Order of two Bloch levels at Γ in a hexagonal lattice with plane group p3m1

A particle in the infinite continuum has H = −∇² + V, with

V = 0.2 C₁ − 0.5 C₂ − 0.3 C₃
C₁ = cos x + cos y + cos(x − y)
C₂ = sin x − sin y − sin(x − y)
C₃ = cos 2x + cos 2y + cos(2x − 2y)

The coordinates are the phases bᵢ·r of the cell's reciprocal basis, so ∇² = ∂x² + ∂x∂y + ∂y², with energies in units of ħ²b₁²/2m. Reciprocal vectors G = (h, j) have integer entries, and |G|² = h² + hj + j².

At Bloch vector k = (0, 0), sector A is even under (x, y) → (−x + y, y) and (−y, −x). Sector B is odd under (−x + y, y) and (x, x − y). Bound their lowest levels, E_A and E_B, and Δ = E_B − E_A.

Bounds are rounded outwards (lower ones down, upper ones up), and each term in a sum's upper bound is rounded up. Percentages, and bounds on Δ for this V, come from the printed numbers.

Term by term V ≥ −(0.2×3 + 0.5×3 + 0.3×3) = −3, and subdividing the cell proves V ≥ v = −1.4.

Sector A has symmetrized waves of kinetic energy 0, 1, 1, …, of which four are needed.

function | kinetic energy t | mean square
f₁ = 1 | 0 | 1
f₂ = cos x + cos y + cos(x − y) | 1 | 3/2
f₃ = sin x − sin y − sin(x − y) | 1 | 3/2
f₄ = cos 2x + cos 2y + cos(2x − 2y) | 4 | 3/2

C₁f₁ = f₂
C₂f₁ = f₃
C₃f₁ = f₄
Vf₁ = 0.2 f₂ − 0.5 f₃ − 0.3 f₄

So f₁ has energy θ = 0, and squared couplings (after normalization) w₂ = 0.2²×(3/2) = 0.06, w₃ = 0.5²×(3/2) = 0.375 and w₄ = 0.3²×(3/2) = 0.135. W = V − v is nonnegative with mean 1.4 in f₁, so Cauchy–Schwarz gives W ≥ |Wf₁⟩⟨Wf₁|/⟨f₁, Wf₁⟩ (Aronszajn). This rank-one term lifts the lowest level of −∇² + v from −1.4 to at least E, for any E between that and the next level, −0.4, at which Σ w/(t + v − E) ≤ 1.4²/(E + 1.4) − 1.4. At E = −0.72 the left side is 0.435/0.32 + 0.135/3.32 ≤ 1.360 + 0.041 = 1.401 and the right is at least 1.482, so E_A ≥ −0.72. V averages −0.05 in f₃, so f₁ + u f₃ has energy (−1.5 u + 1.425 u²)/(1 + 1.5 u²), and u = 0.4 gives E_A ≤ −0.30.

Sector B starts at t = 3, 7, 7, …, of which four are needed.

function | t | mean square
g₁ = sin(2x − y) − sin(x − 2y) − sin(x + y) | 3 | 3/2
g₂ = cos(3x − 2y) − cos(3x − y) − cos(2x − 3y) + cos(2x + y) + cos(x − 3y) − cos(x + 2y) | 7 | 3
g₃ = sin(3x − 2y) + sin(3x − y) − sin(2x − 3y) − sin(2x + y) − sin(x − 3y) − sin(x + 2y) | 7 | 3
g₄ = sin(4x − 3y) + sin(4x − y) − sin(3x − 4y) − sin(3x + y) − sin(x − 4y) − sin(x + 3y) | 13 | 3

C₁g₁ = (1/2) g₃
C₂g₁ = (1/2) g₂
C₃g₁ = −(1/2) g₃ + (1/2) g₄
Vg₁ = −0.25 g₂ + 0.25 g₃ − 0.15 g₄

Here θ = 3, and w₂ = 0.25²×2 = 0.125, w₃ = 0.25²×2 = 0.125 and w₄ = 0.15²×2 = 0.045. Now W has mean 1.4, and E = 2.908 lies between 1.6 and 5.6. The sum is 0.25/2.692 + 0.045/8.692 ≤ 0.0929 + 0.0052 = 0.0981, against 1.4²/1.308 − 1.4 ≥ 0.0984, so E_B ≥ 2.908. V averages −0.1 in g₂, so g₁ + u g₂ has energy (3 − u + 13.8 u²)/(1 + 2 u²), and u = 0.064 gives E_B ≤ 2.969.

So far 3.208 ≤ Δ ≤ 3.689, which already puts A lower. Now let P project on a sector's n functions of least kinetic energy, listed above or not. Ritz's upper bound ignores the rest. Schur's lower bound keeps the couplings to them, but lowers V to −1.4 among them. Aronszajn's lowers W = V + 1.4 ≥ 0 to WP(PWP)⁻¹PW, and also bounds the second level, which Temple's inequality needs.

sector | n | Ritz (upper) | Schur | Aronszajn | Temple | (upper − best lower)/splitting | time
A | 1 | 0.00 | −0.91 | −0.72 | no bound | 21% | 3 ms
A | 3 | −0.436 | −0.481 | −0.477 | −0.539 | 1.2% | 3 ms
A | 8 | −0.4656 | −0.4672 | −0.4671 | −0.4748 | 0.044% | 3 ms
A | 19 | −0.46690818 | −0.46690835 | −0.46690835 | −0.46691118 | 5.0×10⁻⁶% | 4 ms
B | 1 | 3.000 | 2.902 | 2.908 | 2.886 | 2.7% | 3 ms
B | 3 | 2.9345 | 2.9288 | 2.9288 | 2.9215 | 0.17% | 3 ms
B | 8 | 2.929550 | 2.929501 | 2.929502 | 2.929339 | 0.0014% | 3 ms

Hence 3.39641018 ≤ Δ ≤ 3.39645835, and A is lower. Among all the levels at this k (uncertified), E_A is band 1 and E_B is band 11.

First-order perturbation theory gives Δ = 3. Second order gives 0 − 0.435/1 − 0.135/4 ≈ −0.46875 for A, which is provably too low, by about 0.054% of |Δ|. For B it gives 3 − 0.25/4 − 0.045/10 ≈ 2.93300, which is provably too high, by about 0.10% of |Δ|.

With λV in place of V, the two unrounded second-order sums predict Δ ≈ 3 + 0.4018 λ².

λ | predicted | certified Δ
−1 | 3.40 | [3.27, 3.28]
0.25 | 3.03 | [3.02, 3.03]
0.5 | 3.10 | [3.10, 3.11]
1 | 3.40 | [3.39, 3.40]
2 | 4.61 | [4.10, 4.11]
4 | 9.43 | [5.33, 5.34]